NH₃⁹⁺ as a trapezoid: a lower bound from the local energy, built term by term

An electron moves around these fixed nuclei, with positions (x, y, z) in bohr:
  1: charge 7 at (−0.001, 0.001, 0)
  2: charge 1 at (−0.001, −0.239, 0)
  3: charge 1 at (0.208, 0.121, 0)
  4: charge 1 at (0.208, −0.359, 0)
E is the ground-state energy. In atomic units, without the constant repulsion between the nuclei, H = −∇²/2 + V, where V is the sum over the nuclei of −(charge)/(distance from the nucleus). Write Δ for ∇².
A variational calculation with many Gaussians gives E ≈ −34.675 (computed). The task is to prove a lower bound without a basis set.

Terms that are alike share a coefficient, and are written as sums:
  Σ is over all the nuclei
  Σ_A is over nucleus 1
  Σ_B is over nucleus 2
  Σ_C is over nucleus 3
  Σ_D is over nucleus 4
  Σ_K is over the pair (1, 2), 0.24 apart
  Σ_L is over the pair (1, 3), 0.24 apart
  Σ_M is over the pair (2, 4), 0.24 apart
Inside a sum, a is the electron's distance from the first nucleus and b from the second. So |∇a| = 1 and Δa = 2/a, and c = ∇a·∇b is the cosine of the angle between the directions to the two nuclei. Also r² = x² + y² + z².

The local energy of φ = exp(−S) is
  W = Hφ/φ = V + ΔS/2 − |∇S|²/2.
For any state ψ, integration by parts gives ⟨ψ|H − W|ψ⟩ = ∫|∇ψ − ψ∇φ/φ|²/2 ≥ 0, so E ≥ inf W (Barta's inequality). Here S must be finite inside the region. It may have cusps, but no kink across a surface, which would add a delta function to W. W is concave in the coefficients of S, so optimizing them is a convex problem with one constraint for each configuration, and only a few constraints are active. Adding a multiple of f to S changes W at the rate Δf/2 − ∇S·∇f. It can raise the best bound by at most its coefficient times the sum of these rates, weighted by the active constraints' Lagrange multipliers. Limits are for ε → 0⁺. Where W diverges, the constraint is that its leading coefficient is not negative, and the rates are those of that coefficient. The rates use the printed coefficients. Multipliers and optimized values are only computed. The multipliers add up to 1, apart from those where W diverges, and negligible ones are left out. “Proved” means that W ≥ the bound was verified for all configurations by interval arithmetic on boxes, with 1/r as a coordinate far away, and with each pole bounded through its coefficient. Proved bounds are rounded down, and the gaps and their percentages come from the bounds and E as printed.

Start with S = α Σ_A(a) + β Σ_B(a) + γ Σ_C(a) + δ Σ_D(a), a product of orbitals on all the nuclei. W's poles at the nuclei must not be negative, so α ≥ 7, β ≥ 1, γ ≥ 1 and δ ≥ 1. But far away all the ∇a are parallel, so |∇S|² tends to at least 100, and the best bound is only −50. S needs each cusp only near its own nucleus.

Each new term comes from a scan of simple ones, with additive constants sized from the variational calculation. Every candidate in turn is added, with all the coefficients roughly optimized, and one is picked by how close its bound comes to the computed E, with a penalty for a long formula. The other candidates shown are sampled afterwards, favouring those that gain, but leaving out any that beat it or nearly tie. Pairs of the candidates shown are tried too, though some may be skipped. A pair is kept only if it looks clearly better than those tried that include the term picked and have no tiny coefficient. The search also tries dropping a term that it added earlier, or changing any additive constant in it. These tries are reported only when they are adopted.

Round 1. About 340 candidates are tried for a term ηf, including these:
  f = Σ_C(1/(0.01 + a²)), Δf = Σ_C(8a²/(0.01 + a²)³ − 6/(0.01 + a²)²).
  f = Σ_L((a − b)⁴), Δf = Σ_L(8(a − b)³/a − 8(a − b)³/b + 24(1 − c)(a − b)²).
  f = ln(5 Σ_A(exp(−8a)) + Σ_B(exp(−8a)) + Σ_C(exp(−8a)) + Σ_D(exp(−8a))).
  f = y²/(0.01 + r²)², Δf = 2/(0.01 + r²)² − 28y²/(0.01 + r²)³ + 24r²y²/(0.01 + r²)⁴.
  f = 1/Σ(1/(1 + a)), for which, with m for the sum, ∇m = Σ((−1/(1 + a)²)∇a), Δm = Σ(2/(1 + a)³ − 2/(a(1 + a)²)) and Δf = 2|∇m|²/m³ − Δm/m².
With all the coefficients optimized again:
  f | best η | bound
  Σ_C(1/(0.01 + a²)) | no gain (meaning under about 1% of what is left to gain)
  Σ_L((a − b)⁴) | −6.7 | −45.2
  ln(5 Σ_A(exp(−8a)) + Σ_B(exp(−8a)) + Σ_C(exp(−8a)) + Σ_D(exp(−8a))) | −0.22 | −35.5
  y²/(0.01 + r²)² | no gain
  1/Σ(1/(1 + a)) | 20 | −36.1
Keep ln(5 Σ_A(exp(−8a)) + Σ_B(exp(−8a)) + Σ_C(exp(−8a)) + Σ_D(exp(−8a))), so that S = α Σ_A(a) + β Σ_B(a) + γ Σ_C(a) + δ Σ_D(a) + η ln(5 Σ_A(exp(−8a)) + Σ_B(exp(−8a)) + Σ_C(exp(−8a)) + Σ_D(exp(−8a))).
With η = −0.215, δ = 0.2, γ = 0.25, β = 0.22 and α = 5.44, E ≥ −35.58 is proved, which leaves a gap of 0.91 to the computed E.
At the optimum, the active constraints are:
  (1) (−0.06, 0.06, 0), 0.083 from nucleus 1: multiplier 0.33
  (2) (0.24, −0.09, 0), 0.21 from nucleus 3: multiplier 0.29
  (3) (−0.1, −0.14, 0), 0.14 from nucleus 2: multiplier 0.2
  (4) (0.05, 0.15, 0), 0.16 from nuclei 1 and 3: multiplier 0.13
  (5) (0.05, −0.31, 0), 0.087 from nucleus 2: multiplier 0.05

Round 2. About 330 candidates are tried for a term ζf, including these:
  f = x/(0.03 + r²), Δf = 8r²x/(0.03 + r²)³ − 10x/(0.03 + r²)².
  f = Σ_L(ln(0.01 + (a − b)²)), Δf = Σ_L(4(a − b)/(a(0.01 + (a − b)²)) − 4(a − b)/(b(0.01 + (a − b)²)) + 4(1 − c)/(0.01 + (a − b)²) + 8(a − b)²(c − 1)/(0.01 + (a − b)²)²).
  f = x/(0.01 + r²), Δf = 8r²x/(0.01 + r²)³ − 10x/(0.01 + r²)².
  f = Σ_B(1/(0.1 + a²)), Δf = Σ_B(8a²/(0.1 + a²)³ − 6/(0.1 + a²)²).
With all the coefficients optimized again:
  f | rates at (1), (2), (3), (4), (5) | weighted sum | best ζ | bound
  x/(0.03 + r²) | 270, −35, 96, −45, 0.44 | 92 | 0.0052 | −35.33
  Σ_L(ln(0.01 + (a − b)²)) | −51, 24, −25, 230, −5.1 | 15 | no gain
  x/(0.01 + r²) | 730, −2.0, 95, −42, 4.5 | 250 | 0.0013 | −35.38
  Σ_B(1/(0.1 + a²)) | 74, 39, −170, 78, −140 | 4.9 | no gain
Keep x/(0.03 + r²), so that S = α Σ_A(a) + β Σ_B(a) + γ Σ_C(a) + δ Σ_D(a) + η ln(5 Σ_A(exp(−8a)) + Σ_B(exp(−8a)) + Σ_C(exp(−8a)) + Σ_D(exp(−8a))) + ζx/(0.03 + r²).
With ζ = 0.005, η = −0.22, δ = 0.22, γ = 0.35, β = 0.24 and α = 5.35, E ≥ −35.36 is proved, which leaves a gap of 0.69.
At the optimum, the active constraints are:
  (1) (−0.157, −0.155, 0), 0.18 from nucleus 2: multiplier 0.422
  (2) (0.028, 0.135, 0), 0.14 from nucleus 1: multiplier 0.33
  (3) (0.19, −0.1, 0), 0.22 from nuclei 1 and 3: multiplier 0.18
  (4) (0.04, −0.33, 0), 0.10 from nucleus 2: multiplier 0.06
  (5) (−0.004, 0.004, 0), 0.0042 from nucleus 1: multiplier 0.008

Round 3. About 330 candidates are tried for a term κf, including these:
  f = 1/(0.1 + r²), Δf = 8r²/(0.1 + r²)³ − 6/(0.1 + r²)².
  f = Σ_K((a − b)²), Δf = Σ_K(12 − 4a/b − 4b/a − 4c).
  f = Σ_K(ln(0.1 + (a − b)²)), Δf = Σ_K(4(a − b)/(a(0.1 + (a − b)²)) − 4(a − b)/(b(0.1 + (a − b)²)) + 4(1 − c)/(0.1 + (a − b)²) + 8(a − b)²(c − 1)/(0.1 + (a − b)²)²).
  f = 1/(0.03 + r²), Δf = 8r²/(0.03 + r²)³ − 6/(0.03 + r²)².
One more from the sample is left out, because its weighted sum of rates is unreliable.
With all the coefficients optimized again:
  f | rates at (1), (2), (3), (4), (5) | weighted sum | best κ | bound
  1/(0.1 + r²) | 69, −25, 54, 85, −290 | 33 | 0.0024 | −35.30
  Σ_K((a − b)²) | 0.95, −2.2, 1.2, −3.4, −110 | −1.2 | −0.32 | −35.08
  Σ_K(ln(0.1 + (a − b)²)) | 8.8, −14, 12, −22, −700 | −5.7 | −0.043 | −35.19
  1/(0.03 + r²) | 440, 230, 400, 240, −3200 | 320 | 0.00020 | −35.30
Keep Σ_K((a − b)²), so that S = α Σ_A(a) + β Σ_B(a) + γ Σ_C(a) + δ Σ_D(a) + η ln(5 Σ_A(exp(−8a)) + Σ_B(exp(−8a)) + Σ_C(exp(−8a)) + Σ_D(exp(−8a))) + ζx/(0.03 + r²) + κ Σ_K((a − b)²).
With κ = −0.32, ζ = 0.005, η = −0.15, δ = 0.25, γ = 0.36, β = 0.35 and α = 5.73, E ≥ −35.1 is proved, which leaves a gap of 0.43.
At the optimum, the active constraints are:
  (1) (−0.175, −0.096, 0.002), 0.20 from nucleus 1: multiplier 0.43
  (2) (0.1, 0.03, 0.11), 0.15 from nucleus 1: multiplier 0.4
  (3) (0.04, −0.35, 0), 0.12 from nucleus 2: multiplier 0.06
  (4) (0.25, −0.05, 0), 0.18 from nucleus 3: multiplier 0.05
  (5) (−0.02, 0.004, 0), 0.019 from nucleus 1: multiplier 0.04
  (6) (0.25, 0.15, 0), 0.051 from nucleus 3: multiplier 0.02

Round 4. About 330 candidates are tried for a term νf, including these:
  f = Σ_M(1/(0.1 + ab)), Δf = Σ_M(−2a/(b(0.1 + ab)²) − 2b/(a(0.1 + ab)²) − 2c/(0.1 + ab)² + 2a²/(0.1 + ab)³ + 2b²/(0.1 + ab)³ + 4abc/(0.1 + ab)³).
  f = Σ_B(a²/(0.5 + a)), Δf = Σ_B(6/(0.5 + a) − 6a/(0.5 + a)² + 2a²/(0.5 + a)³).
  f = Σ_C(ln(0.5 + a)), Δf = Σ_C(2/(a(0.5 + a)) − 1/(0.5 + a)²).
  f = Σ_M(a/(a + b)), Δf = Σ_M(2/(a(a + b)) − 2(2 + c)/(a + b)² − 2a/(b(a + b)²) + 4a(1 + c)/(a + b)³).
With all the coefficients optimized again:
  f | rates at (1), (2), (3), (4), (5), (6) | weighted sum | best ν | bound
  Σ_M(1/(0.1 + ab)) | 29, 32, −31, 8.4, 22, 49 | 26 | 0.0050 | −35.00
  Σ_B(a²/(0.5 + a)) | 1.2, −0.41, 1.6, −0.48, 1.8, −3.3 | 0.43 | 0.24 | −34.99
  Σ_C(ln(0.5 + a)) | −6.1, 7.2, −5.1, 3.0, −3.4, 20 | 0.37 | 0.047 | −35.07
  Σ_M(a/(a + b)) | 0.45, −2.0, −7.6, −4.1, 2.4, −1.4 | −1.2 | −0.041 | −35.05
Keep Σ_B(a²/(0.5 + a)), so that S = α Σ_A(a) + β Σ_B(a) + γ Σ_C(a) + δ Σ_D(a) + η ln(5 Σ_A(exp(−8a)) + Σ_B(exp(−8a)) + Σ_C(exp(−8a)) + Σ_D(exp(−8a))) + ζx/(0.03 + r²) + κ Σ_K((a − b)²) + ν Σ_B(a²/(0.5 + a)).
With ν = 0.24, κ = −0.35, ζ = 0.0054, η = −0.15, δ = 0.24, γ = 0.381, β = 0.22 and α = 5.715, E ≥ −35 is proved, which leaves a gap of 0.33.
At the optimum, the active constraints with the largest multipliers are:
  (1) (0.05, 0.21, 0), 0.18 from nucleus 3: multiplier 0.27
  (2) (−0.17, −0.11, 0), 0.20 from nucleus 1: multiplier 0.26
  (3) (0.3, −0.07, 0), 0.21 from nucleus 3: multiplier 0.18
  (4) (0.06, −0.05, 0.07), 0.11 from nucleus 1: multiplier 0.16

Round 5. About 320 candidates are tried for a term τf, including these:
  f = Σ_L(a/(0.05 + b)), Δf = Σ_L(2/(a(0.05 + b)) − 2a/(b(0.05 + b)²) − 2c/(0.05 + b)² + 2a/(0.05 + b)³).
  f = ln(Σ_A(exp(−8a)) + 30 Σ_B(exp(−8a)) + Σ_C(exp(−8a)) + Σ_D(exp(−8a))).
  f = Σ_L(ln(a² + b²)), Δf = Σ_L(12/(a² + b²) − 4a²/(a² + b²)² − 4b²/(a² + b²)² − 8abc/(a² + b²)²).
  f = Σ_L(a/(0.5 + b)), Δf = Σ_L(2/(a(0.5 + b)) − 2a/(b(0.5 + b)²) − 2c/(0.5 + b)² + 2a/(0.5 + b)³).
  f = ln(Σ_A(exp(−8a)) + 10 Σ_B(exp(−8a)) + Σ_C(exp(−8a)) + Σ_D(exp(−8a))).
With all the coefficients optimized again:
  f | best τ | bound
  Σ_L(a/(0.05 + b)) | no gain
  ln(Σ_A(exp(−8a)) + 30 Σ_B(exp(−8a)) + Σ_C(exp(−8a)) + Σ_D(exp(−8a))) | −0.0057 | −34.98
  Σ_L(ln(a² + b²)) | −0.0037 | −34.96
  Σ_L(a/(0.5 + b)) | −0.13 | −34.93
  ln(Σ_A(exp(−8a)) + 10 Σ_B(exp(−8a)) + Σ_C(exp(−8a)) + Σ_D(exp(−8a))) | −0.0034 | −34.98
Keep Σ_L(a/(0.5 + b)), so that S = α Σ_A(a) + β Σ_B(a) + γ Σ_C(a) + δ Σ_D(a) + η ln(5 Σ_A(exp(−8a)) + Σ_B(exp(−8a)) + Σ_C(exp(−8a)) + Σ_D(exp(−8a))) + ζx/(0.03 + r²) + κ Σ_K((a − b)²) + ν Σ_B(a²/(0.5 + a)) + τ Σ_L(a/(0.5 + b)).
With τ = −0.12, ν = 0.26, κ = −0.44, ζ = 0.0037, η = −0.134, δ = 0.236, γ = 0.322, β = 0.234 and α = 5.965, E ≥ −34.94 is proved, which leaves a gap of 0.27.
At the optimum, the active constraints with the largest multipliers, apart from those where W diverges, are:
  (1) (0.083, 0.03, 0.086), 0.12 from nucleus 1: multiplier 0.32
  (2) (−0.184, −0.051, 0), 0.19 from nucleus 1: multiplier 0.31
  (3) (0.36, −0.08, 0), 0.25 from nucleus 3: multiplier 0.26
  (4) (−0.028, −0.007, 0), 0.028 from nucleus 1: multiplier 0.05

Round 6. About 320 candidates are tried for a term ξf, including these:
  f = x/(0.1 + r²)², Δf = 24r²x/(0.1 + r²)⁴ − 20x/(0.1 + r²)³.
  f = ln(Σ_A(exp(−15a)) + Σ_B(exp(−15a)) + 0.7 Σ_C(exp(−15a)) + Σ_D(exp(−15a))).
  f = x/(0.01 + r²)², Δf = 24r²x/(0.01 + r²)⁴ − 20x/(0.01 + r²)³.
  f = ln(Σ_A(exp(−15a)) + Σ_B(exp(−15a)) + Σ_C(exp(−15a)) + 1.5 Σ_D(exp(−15a))).
With all the coefficients optimized again:
  f | best ξ | bound
  x/(0.1 + r²)² | 0.00030 | −34.922
  ln(Σ_A(exp(−15a)) + Σ_B(exp(−15a)) + 0.7 Σ_C(exp(−15a)) + Σ_D(exp(−15a))) | 0.0052 | −34.887
  x/(0.01 + r²)² | 0.00000091 | −34.921
  ln(Σ_A(exp(−15a)) + Σ_B(exp(−15a)) + Σ_C(exp(−15a)) + 1.5 Σ_D(exp(−15a))) | 0.0045 | −34.892
Keep ln(Σ_A(exp(−15a)) + Σ_B(exp(−15a)) + 0.7 Σ_C(exp(−15a)) + Σ_D(exp(−15a))), so that S = α Σ_A(a) + β Σ_B(a) + γ Σ_C(a) + δ Σ_D(a) + η ln(5 Σ_A(exp(−8a)) + Σ_B(exp(−8a)) + Σ_C(exp(−8a)) + Σ_D(exp(−8a))) + ζx/(0.03 + r²) + κ Σ_K((a − b)²) + ν Σ_B(a²/(0.5 + a)) + τ Σ_L(a/(0.5 + b)) + ξ ln(Σ_A(exp(−15a)) + Σ_B(exp(−15a)) + 0.7 Σ_C(exp(−15a)) + Σ_D(exp(−15a))).
With ξ = 0.005, τ = −0.2, ν = 0.23, κ = −0.44, ζ = 0.0028, η = −0.152, δ = 0.218, γ = 0.291, β = 0.256 and α = 6.011, E ≥ −34.9 is proved, which leaves a gap of 0.23.

In all, S = 6.011 Σ_A(a) + 0.256 Σ_B(a) + 0.291 Σ_C(a) + 0.218 Σ_D(a) − 0.152 ln(5 Σ_A(exp(−8a)) + Σ_B(exp(−8a)) + Σ_C(exp(−8a)) + Σ_D(exp(−8a))) + 0.0028x/(0.03 + r²) − 0.44 Σ_K((a − b)²) + 0.23 Σ_B(a²/(0.5 + a)) − 0.2 Σ_L(a/(0.5 + b)) + 0.005 ln(Σ_A(exp(−15a)) + Σ_B(exp(−15a)) + 0.7 Σ_C(exp(−15a)) + Σ_D(exp(−15a)))
gives E ≥ −34.9. The gap is 0.65% of the binding energy, −E.